Beyond T2 with three-electron density matrices: fumaronitrile (C₄H₂N₂) with C2–H1 at 1.3 Å, (6e, 6o)

The model geometry is planar C2h, with these bond lengths in Å: C1–N1, C4–N2 1.15; C1–C2, C3–C4 1.41; C2–C3 1.34; C2–H1, C3–H2 1.08. Angles: N1–C1–C2 180°, C3–C4–N2 180°, C1–C2–C3 122°, H1–C2–C3 122°. Dihedral: C1–C2–C3–C4 180°. From there C2–H1 is set to 1.3 Å, the pieces moving rigidly. H is the Coulomb Hamiltonian of 6 electrons in the 6 natural orbitals of a ¹A′ CASSCF/6-31G solution, with 17 inner orbitals (15 a′, 2 a″) kept full. This finite model is defined by its integrals in double precision, and its lower bounds say nothing about the continuum.

Orbitals (Cs labels; main atomic weights):
1 (a′): σ(C2–C3); C3 2p 38%, C2 2p 29%, C2 2s 19%
2 (a′): σ(C2–H1); C2 2p 44%, H1 1s 43%
3 (a″): π(C2–C3); C2 2p 47%, C3 2p 47%
4 (a″): π*(C2–C3); C2 2p 48%, C3 2p 46%
5 (a′): σ*(C2–H1); H1 1s 55%, C2 2p 24%
6 (a′): σ*(C2–C3); C2 2p 30%, C3 2p 25%, C3 2s 24%

The determinant Φ with occupations |222000⟩ lies at −261.3476 hartree. E is H's lowest singlet eigenvalue, in millihartree (mEh) from there, and −E will be called the correlation energy. How much of the gap that the two-electron conditions leave do the four three-electron conditions close, and which of them matter?

Energy bounds are rounded outwards (lower ones down, upper ones up). The gaps and percentages that follow come from the printed numbers.

⟨H⟩ is linear in the one- and two-electron density matrices (the moments), so its minimum under conditions that every state obeys is a lower bound, here certified in interval arithmetic. The minimizing moments are called the optimum. With annihilators a, occupations n = a†a and their total N, ⟨B†B⟩ ≥ 0 for any linear combination B of monomials aa (D), a†a† (Q) or a†a (G). For aaa (T1) or a†aa (T2), the three-electron terms cancel in ⟨B†B + BB†⟩ ≥ 0. The moments are spin-invariant, and obey the sum rules ⟨X(N − 6)⟩ = ⟨XS_z⟩ = 0 for X = 1 or a†a.

Full CI (95 ¹A′ functions) gives a state Ψ with the leading weights |222000⟩ 0.934, |220200⟩ 0.032, |202020⟩ 0.015, |121101⟩ 0.0083, |211110⟩ 0.0028, |022002⟩ 0.0027. Ψ proves E ≤ −84.9581 and is numerically exact, so a lower bound's gap to that is its own slack. With two-electron moments alone:
conditions | E ≥ | gap | gap over −E | seconds
DQG | −90.86 | 5.9019 | 6.9% | 0.1
DQG+T1 | −86.187 | 1.2289 | 1.4% | 0.2
DQG+T1+T2 | −85.1468 | 0.1887 | 0.22% | 0.8

T1 and T2 each ask only that a sum of two squares be positive. With three-electron moments as further unknowns, each square can be held positive alone: ⟨B†B⟩ ≥ 0 for B of type aaa (D3) and a†a†a† (Q3), which add up to T1, and a†aa (E3) and a†a†a (F3), which add up to T2. The sum rules, now also with X = a†a†aa, tie the 20 electron triples to the 15 pairs. The unknowns grow from 204 to 1,579, and the new conditions are matrices of these sizes, by spatial symmetry.
operators | a′ | a″
D3, Q3, spin 1/2 | 36 | 34
D3, Q3, spin 3/2 | 8 | 12
E3, F3, spin 1/2 | 112 | 104
E3, F3, spin 3/2 | 44 | 46

Each line below adds some of them to DQG+T1+T2. An eigenvalue is the least value of a condition's mean square over B with coefficients of norm 1, and the last column has those below −10⁻⁵ of the conditions left out, at the optimum found. That optimum is uncertified. Its three-electron moments do not enter ⟨H⟩ and need not be unique, so one violated inequality can sometimes be mended at no cost, even where the whole condition cannot.
added | E ≥ | gap over −E | share of the DQG+T1+T2 gap closed | seconds | eigenvalues
D3 and Q3 | −85.1465 | 0.22% | 0.2% | 8.2 | E3 −0.0019, F3 −0.0020
E3 | −84.9758 | 0.021% | 91% | 13 | Q3 −0.00013, F3 −0.00021
F3 | −84.9794 | 0.025% | 89% | 13 | D3 −0.00018, E3 −0.00027
E3 and F3 | −84.9612 | 0.0036% | 98% | 13 | –
all four | −84.9611 | 0.0035% | 98% | 14 | –

With D3 and Q3, the optimum violates F3, for example on orbitals 2 [σ(C2–H1)], 3 [π(C2–C3)] and 5 [σ*(C2–H1)]. Take B₁ = a†₃↑a†₅↑a₂↓ and B₂ = a†₂↑a†₃↑a₅↓.
rounded mean of | Ψ | optimum
B₁†B₁ = n₂↓(1−n₃↑)(1−n₅↑) = n₂↓ − n₂↓n₃↑ − n₂↓n₅↑ + n₂↓n₃↑n₅↑ | 0.03715 | 0.03737
B₂†B₂ = (1−n₂↑)(1−n₃↑)n₅↓ | 0.00068 | 0.00046
B₁†B₂ = (1−n₃↑)a†₂↑a†₂↓a₅↓a₅↑ | −0.00491 | −0.00466
In the last column the cross term's size exceeds the Cauchy–Schwarz limit √(0.03737×0.00046) = 0.00415. For B = B₁ + 7B₂, ⟨B†B⟩ = 0.03737 + 49×0.00046 − 14×0.00466 = −0.00533, against 0.00173 in Ψ. T2 lets this pass, because the optimum's ⟨BB†⟩ is about 44, which makes up for it. Imposing this 2×2 block alone gains next to nothing.

The optima can be compared with Ψ. In this selection, n with no arrow counts both spins, and S is an orbital's spin.
rounded mean of | Ψ | all four | DQG+T1+T2 | DQG
n₁ | 1.982 | 1.982 | 1.982 | 1.980
n₂ | 1.963 | 1.963 | 1.963 | 1.960
n₃ | 1.920 | 1.920 | 1.920 | 1.912
n₄ | 0.080 | 0.080 | 0.080 | 0.088
n₅ | 0.037 | 0.037 | 0.037 | 0.040
n₆ | 0.018 | 0.018 | 0.018 | 0.020
a†₄↑a†₄↓a₃↓a₃↑ | −0.177 | −0.177 | −0.177 | −0.186
a†₅↑a†₅↓a₂↓a₂↑ | −0.123 | −0.123 | −0.123 | −0.132
a†₆↑a†₆↓a₁↓a₁↑ | −0.055 | −0.055 | −0.055 | −0.062
S₃·S₄ | −0.006 | −0.006 | −0.006 | −0.004
S₁·S₆ | −0.005 | −0.005 | −0.005 | −0.005

So −84.9611 ≤ E ≤ −84.9581. The three-electron conditions divide the gap by about 0.1887/0.0030 = 63, for 18 times the run time.